Weighted Anderson clusters for the spin-(1, 1, ½) Heisenberg chain of edge-sharing pentagons

Each cell n ∈ ℤ has spins aₙ, bₙ and cₙ of lengths 1, 1 and ½ (ħ = 1), and

H = Σₙ [aₙ·bₙ₊₁ + 0.25 (bₙ·cₙ + cₙ·aₙ₊₁) + 0.5 aₙ·bₙ].

Bound the ground-state energy per cell, e, by sharing each coupling among its copies in a finite cluster, equally and then optimally.

Gaps come from the printed, rounded bounds.

If the translates of K add up to H, then e is at least K's lowest level. All bounds are verified and rounded outwards. On the consecutive sites a₁, b₁, c₁, a₂, b₂ (written a₁…b₂), equal shares give

K = a₁·b₂ + (1/4) (b₁·c₁ + c₁·a₂ + a₁·b₁ + a₂·b₂).

The sectors of K begin at −2.510 for total spin ½ (9 multiplets), −2.438 for 3/2 (12), −1.830 for 5/2 (9), −0.533 for 7/2 (4) and 1.75 for 9/2 (1). The lowest is a root of 256λ⁴ + 1088λ³ + 972λ² − 697λ − 829. So e ≥ −2.510.

On a₁…c₂, equal shares give

K = a₁·b₂ + (1/8) (b₁·c₁ + b₂·c₂) + (1/4) (c₁·a₂ + a₁·b₁ + a₂·b₂).

The lowest sectors of K begin at −2.5334 for total spin 0 (9 multiplets), −2.498 for 1 (21), −2.368 for 2 (21) and −1.896 for 3 (13). So e ≥ −2.534.

The lowest multiplet has ⟨b₁·c₁⟩ = 0.26 and ⟨b₂·c₂⟩ = −0.43; ⟨a₁·b₁⟩ = −1.11 and ⟨a₂·b₂⟩ = −0.94. To first order, moving part of a positive coupling to a copy with a higher mean raises the level. Optimizing and rounding gives

K = a₁·b₂ + 0.2 b₁·c₁ + 0.05 b₂·c₂ + 0.25 c₁·a₂ + 0.2 a₁·b₁ + 0.3 a₂·b₂.

The lowest sectors of K begin at −2.497 for total spin 0, −2.495 for 1, −2.418 for 2 and −1.872 for 3. So e ≥ −2.497.

Matrix-product states of bond dimension χ give e ≤ −1.823 (χ = 2), −2.087 (χ = 4), −2.200 (χ = 8), −2.247 (χ = 16), −2.256 (χ = 32) and −2.260 (χ = 48). For 8 of the 13 clusters tried, picked by their results, the table has the lower bound with equal shares, that level's total spin, and the bound with optimized shares. A gap is the distance to −2.260 as a fraction of |e| ≈ 2.260.

cluster | spins | states | equal shares | total spin | gap | optimized | gap | time
a₁…b₂ | 5 | 162 | −2.510 | ½ | 11% | −2.510 | 11% | 0.02 s
a₁…c₂ | 6 | 324 | −2.534 | 0 | 12% | −2.497 | 10% | 0.04 s
c₁…c₃ | 7 | 648 | −2.450 | ½ | 8.4% | −2.450 | 8.4% | 0.03 s
b₁…c₃ | 8 | 1944 | −2.505 | ½ | 11% | −2.447 | 8.3% | 0.1 s
c₁…a₄ | 8 | 1944 | −2.505 | ½ | 11% | −2.447 | 8.3% | 0.09 s
a₁…b₃ | 8 | 2916 | −2.447 | 0 | 8.3% | −2.365 | 4.6% | 0.1 s
a₁…c₃ | 9 | 5832 | −2.430 | ½ | 7.5% | −2.34901 | 3.9% | 0.3 s
c₁…c₄ | 10 | 11664 | −2.413 | 0 | 6.8% | −2.343 | 3.7% | 0.8 s

So −2.343 ≤ e ≤ −2.260. The lower bound comes from the row c₁…c₄, by a separate certificate that is not printed. Optimized, a₁…b₃ already beats the −2.413 of ten spins with equal shares. The cluster b₁…c₃, which cuts a₀·b₁, a₁·b₂, a₁·b₁ on the left and a₃·b₄, c₃·a₄ on the right, leaves an optimized gap of 0.187, which is 1.8 times the 0.105 of a₁…b₃, which cuts a₀·b₁, c₀·a₁ on the left and a₃·b₄, b₃·c₃ on the right. On a₁…b₃ optimizing gains 0.082. With the rest kept equal, reweighting aₙ·bₙ₊₁ alone recovers under 0.1% of the unrounded gain; bₙ·cₙ and cₙ·aₙ₊₁ alone, 43%; aₙ·bₙ alone, 12% (separate gains need not add up).

On c₁…c₄, the rounded shares below, listed from left to right, prove e ≥ −2.344. This cluster's −2.343 in the table above uses the shares before rounding. At the optimum, some state of the lowest level gives all copies of a term one mean. The means are uncertified.

term | copies' means at equal shares | new shares | common mean at the optimum | trial state
aₙ·bₙ₊₁ | −1.75, −1.75 | 0.5, 0.5 | −1.735 | −1.773
bₙ·cₙ | −0.95, 0.11, −0.38 | 0.06, 0.14, 0.05 | −0.381 | −0.304
cₙ·aₙ₊₁ | −0.38, 0.11, −0.95 | 0.05, 0.14, 0.06 | −0.381 | −0.304
aₙ·bₙ | −0.98, −0.77, −0.98 | 0.1, 0.3, 0.1 | −0.835 | −0.673

With coupling J on aₙ·bₙ, the cluster a₁…c₂ has these rounded best shares. The upper bounds use χ ≤ 16.

J | equal-share bound | shares of bₙ·cₙ | aₙ·bₙ | e ≥ | e ≤
0.25 | −2.338 | 0.12, 0.13 | 0.1, 0.15 | −2.334 | −2.128
0.75 | −2.820 | 0.2, 0.05 | 0.3, 0.45 | −2.769 | −2.497
1 | −3.149 | 0.25, 0 | 0.5, 0.5 | −3.077 | −2.832
1.5 | −3.891 | 0.25, 0 | 0.75, 0.75 | −3.806 | −3.562